Lower bounds from spin-reflection positivity for a 12-site piece of the triangular lattice in the attractive Hubbard model

The sites, with one orbital each, lie on a triangular grid:

 1   2   3   4   5   6
   7   8       9
    10  11  12

The 18 nearest-neighbour bonds are 1–2–3–4–5–6, 7–8, 10–11–12, 1–7, 2–7, 2–8, 3–8, 4–9, 5–9, 7–10, 8–10, 8–11 and 9–12. The Hamiltonian is H = −t Σ hᵢⱼ + U Σ nᵢ↑nᵢ↓, where hᵢⱼ = Σσ (c†ᵢσ cⱼσ + h.c.) hops along a bond. Here t = −1 and U = −2, so energies are in units of |t|.

E(N) is the lowest energy of this finite lattice model with N electrons. We certify E(14) and its even neighbours.

Bounds are rounded outwards (lower ones down, upper ones up), unless marked ≈. Differences and percentages come from the printed numbers, and errors marked < are rounded up.

Every multiplet of 14 electrons has a state with seven of each spin. Its amplitudes form a 792×792 matrix W, indexed by the up and down occupations a and b. H acts as L(W) = TW + WT + D∘W, where T is the one-body operator for seven spinless fermions, ∘ multiplies entries and D(a, b) = −2a·b. So D is minus a Gram matrix.

Replacing a Hermitian W by |W| can't raise that term and changes no other, so some lowest state has W₀ ⪰ 0 (Lieb). If W ≻ 0 and L(W) ⪰ eW, then E(14) tr(W₀W) = tr(W₀L(W)) ≥ e tr(W₀W). This matrix form of Barta's bound needs only 792×792 factorizations for 627,264 amplitudes. The one-electron levels are −2.175, −1.768, −1.618, −1.510, −1.111, −0.730, 0.020, 0.618, 0.815, 1.575, 2.376 and 3.508. W = 1 has L(W) = 2T − 14, so the lowest seven give e ≈ 2×(−8.892) − 14 = −31.784. The best determinant found gives −26.14739 and a converged Lanczos vector −26.76393. Errors below are measured from the latter, as shares of the correlation energy between the two, 0.61654.

The matrix exp(−βT) is a number-projected BCS state, and multiplying its entries by exp(−gD), a Gutzwiller factor, keeps it positive. With tr W² = 1 and δ = 10⁻⁷ added to the diagonal, the largest e and the Rayleigh quotient bracket E(14) (a dash is below −100):

β | g = 0 | g = 0.05 | g = 0.1 | g = 0.2 | g = 0.3
0.3 | [−28.5, −22.6] | [−28.7, −22.1] | [−28.9, −21.6] | [−29.3, −20.6] | [−29.6, −19.6]
0.5 | [−27.60, −24.8] | [−27.76, −24.5] | [−28.0, −24.2] | [−28.4, −23.2] | [−28.8, −22.2]
0.7 | [−63, −25.7] | [−27.73, −25.6] | [−27.44, −25.4] | [−27.9, −24.8] | [−28.2, −23.8]
1.5 | [–, −26.21] | [−60, −26.45] | [−34.3, −26.58] | [−27.8, −26.49] | [−27.64, −25.96]
3 | [–, −26.11] | [−75, −26.41] | [−58, −26.61] | [−50, −26.65] | [−45, −26.26]
10 | [–, −26.02] | [–, −26.33] | [–, −26.53] | [–, −26.60] | [–, −26.23]

The best lower bound here, at β = 0.7 and g = 0.1, errs by 110%, and the best upper bound, at β = 3 and g = 0.2, by 18%. The latter state's own lower bound is worse than that of W = 1. Lanczos vectors grown from W = 1 needn't be positive, so δ is tuned for their lower bounds.

steps | least eigenvalue of W | δ | E(14) ≥ | error | E(14) ≤ | error
4 | −0.03 | 0.1 | −29.07 | 374% | −24.095 | 433%
8 | −0.01 | 0.1 | −27.50 | 119% | −26.431 | 54%
12 | −0.005 | 0.1 | −28.84 | 337% | −26.725 | 6.3%
16 | −0.002 | 0.1 | −28.98 | 359% | −26.7609 | 0.49%
24 | −9×10⁻⁵ | 0.001 | −26.94 | 29% | −26.76386 | 0.011%
32 | −10⁻⁵ | 10⁻⁴ | −26.807 | 7.0% | −26.76393 | <0.002%

After 94 Lanczos steps, W's eigenvalues begin 0.910, 0.266, 0.148, 0.127 and 0.111, and one of the 792 is below 10⁻⁷. With δ = 10⁻⁷ it proves −26.76395 ≤ E(14) ≤ −26.76393, in 4.6 s. Other sectors go the same way.

N | size of W | free electrons | E(N) ≥ | E(N) ≤ | E(N) − E(N − 2)
8 | 495 | −14.142 | −17.8413 | −17.8412 | –
10 | 792 | −16.364 | −21.5607 | −21.5606 | [−3.7195, −3.7193]
12 | 924 | −17.824 | −24.7716 | −24.7715 | [−3.2110, −3.2108]
14 | 792 | −17.784 | −26.7640 | −26.7639 | [−1.9925, −1.9923]
16 | 495 | −16.548 | −28.0235 | −28.0234 | [−1.2596, −1.2594]
18 | 220 | −14.918 | −29.0005 | −29.0003 | [−0.9771, −0.9768]

So at N = 14 the next pair costs 0.7327 to 0.7331 more than the last, against 1.196 for free electrons.